Ground-state bootstrap of a Hénon–Heiles potential with quartic confinement

On the whole of ℝ², with ħ = 1, H = ½(p_x² + p_y²) + V and
  V = 0.5(x² + y²) + 0.25(x²y − y³/3) + 0.1(x⁴ + y⁴).
Bound the ground energy E₀ on both sides.

Bounds, including derived ones, are rounded outwards (lower ones down, upper ones up). Widths, growth factors and percentages come from the printed numbers, and keep two significant digits.

Expanded, V = 0.1x⁴ + 0.1y⁴ + 0.25x²y − (1/12)y³ + 0.5x² + 0.5y². The ground state is invariant under x → −x. The partial derivatives of V are
  V_x = 0.4x³ + 0.5xy + x
  V_y = 0.4y³ + 0.25x² − 0.25y² + y
Stationarity, ⟨[H, O]⟩ = 0, gives
  O = xp_x: ⟨p_x²⟩ = 0.4⟨x⁴⟩ + 0.5⟨x²y⟩ + ⟨x²⟩
  O = yp_y: ⟨p_y²⟩ = 0.4⟨y⁴⟩ + 0.25⟨x²y⟩ − 0.25⟨y³⟩ + ⟨y²⟩
  O = p_y: 0.4⟨y³⟩ + 0.25⟨x²⟩ − 0.25⟨y²⟩ + ⟨y⟩ = 0
So E₀ = ⟨ε⟩, with ε = 0.3x⁴ + 0.3y⁴ + 0.625x²y − (5/24)y³ + x² + y².

Every state has ⟨O†O⟩ ≥ 0, and the ground state also has ⟨O†[H, O]⟩ ≥ 0, as O cannot lower its energy. For O = ∂_x + W, with a polynomial W, these are ⟨P⟩ ≥ 0 and ⟨N⟩ ≥ 0, where
  P = xV_x + W² − W_x, N = ½V_xx − 2WV_x + 0.5|∇W|², and likewise in the other variables.

From below:
  O = ∂_x + 1.1x: P₁ = 0.4x⁴ + 0.5x²y + 2.21x² − 1.1
  O = ∂_y − 0.07 + 1.1y + 0.23x² − 0.08y²: P₂ = 0.0529x⁴ − 0.0368x²y² + 0.4064y⁴ + 0.756x²y − 0.426y³ − 0.0322x² + 2.2212y² + 0.006y − 1.0951
  ε − 0.5P₁ − 0.5P₂ = 0.07355x⁴ + 0.0184x²y² + 0.0968y⁴ − 0.003x²y + (7/1500)y³ − 0.0889x² − 0.1106y² − 0.003y + 1.09755
This equals 1.04 + vᵀGv, where the positive pivots of G's Gaussian elimination show that it is a sum of squares:
  v = (y², x², y, 1), G = [0.0968, 0.0092, 7/3000, −0.056; 0.0092, 0.07355, −0.0015, −0.04445; 7/3000, −0.0015, 0.0014, −0.0015; −0.056, −0.04445, −0.0015, 0.05755], pivots ≈ 0.097, 0.073, 0.0013, 0.0032
Hence E₀ ≥ 1.04.

From above:
  O = ∂_x + 1.3x: N₃ = −1.04x⁴ − 1.3x²y − 2x² + 0.25y + 1.345
  O = ∂_y + 1.3y: N₄ = −1.04y⁴ − 0.65x²y + 0.65y³ − 2y² − 0.25y + 1.345
  −ε − 0.44N₃ − 0.44N₄ − 0.05V_y = 0.1576x⁴ + 0.1576y⁴ + 0.233x²y − (293/3000)y³ − 0.1325x² − 0.1075y² − 0.05y − 1.1836
This equals −1.29 + Σ vᵀGv:
  v = (y², x², y, 1), G = [0.1576, −0.02, −293/6000, −0.09; −0.02, 0.1576, 0.0965, −0.07625; −293/6000, 0.0965, 0.0725, −0.025; −0.09, −0.07625, −0.025, 0.1064], pivots ≈ 0.16, 0.16, 0.0048, 0.0047
  v = (xy, x), G = [0.04, 0.02; 0.02, 0.02], pivots ≈ 0.040, 0.010
Hence E₀ ≤ 1.29.

Give weight 1 to x and y and weight 2 to each momentum. Both conditions, for all O up to a total weight, and stationarity, for products of two such O, form a semidefinite program in the moments. Its least and greatest ⟨H⟩ bound E₀, and its duals are checked exactly. The width between the bounds is relative to the zero-point energy, E₀ − min V ≈ 1.12.

constraints | free moments | lower | upper | width | seconds
⟨V⟩ with position moments only | 8 | −0.0001 | none | — | 0.02
weight 2, without ⟨O†[H, O]⟩ ≥ 0 | 7 | 1.045 | none | — | 0.03
weight 2 (8 operators) | 10 | 1.045 | 1.237 | 0.17 | 0.04
weight 3 (16 operators) | 20 | 1.11512 | 1.1189 | 0.0034 | 0.07
weight 4 (30 operators) | 30 | 1.11548744 | 1.115508 | 1.8×10⁻⁵ | 0.2
weight 5 (50 operators) | 48 | 1.11548814 | 1.11548816 | 1.8×10⁻⁸ | 0.7

Trial states give E₀ ≤ 1.1177 (Hartree product) and E₀ ≤ 1.11548815 (44 oscillator states a variable). The bootstrap's upper bound passes the first at weight 4.

With constraints left out at weight 3, each bound's distance from the opposite end of the best interval, [1.11548814, 1.11548815], grows by the factor in brackets:

restriction | lower | upper
momenta appear in no product | 1.1136 (×5.1) | 1.219 (×30)
⟨O†O⟩ only without momenta | 0.586 (×1400) | 1.196 (×24)
⟨O†[H, O]⟩ ≥ 0 only to weight 2, stationarity kept | 1.045 (×190) | 1.237 (×36)
⟨O†O⟩ only to weight 2 | 1.045 (×190) | 1.228 (×33)
no O of weight 3 acts on x | 1.080 (×96) | 1.173 (×17)

The same constraints bound other means. The further columns are uncertified.

mean of | certified at weight 3 | a loose optimum at weight 2, without ⟨O†[H, O]⟩ ≥ 0 | Hartree product state
y | [−0.0061, −0.0029] | 0 within 10⁻⁴ | −0.0038
x² | [0.4134, 0.4170] | 0.46 | 0.41
y² | [0.4121, 0.4165] | 0.46 | 0.41
x²y² | [0.171, 0.184] | 0.21 | 0.17
x⁴ | [0.496, 0.513] | 0.21 | 0.49
p_x² | [0.6051, 0.6085] | 0.54 | 0.61

O = x − 0.11xy − 0.03x³ has zero mean, ⟨O[H, O]⟩ ≤ 0.4703 and ⟨O²⟩ ≥ 0.3896, so E₁ − E₀ ≤ 1.208 (diagonalization gives 1.195). A Gaussian with variances 0.41 and 0.41 gives E₀ ≤ 1.12062, above the best upper bound by 0.46% of the zero-point energy. The harmonic approximation min V + ½Σω, with min V ≈ 0 and ω ≈ 1, 1, gives 1, which is provably too low.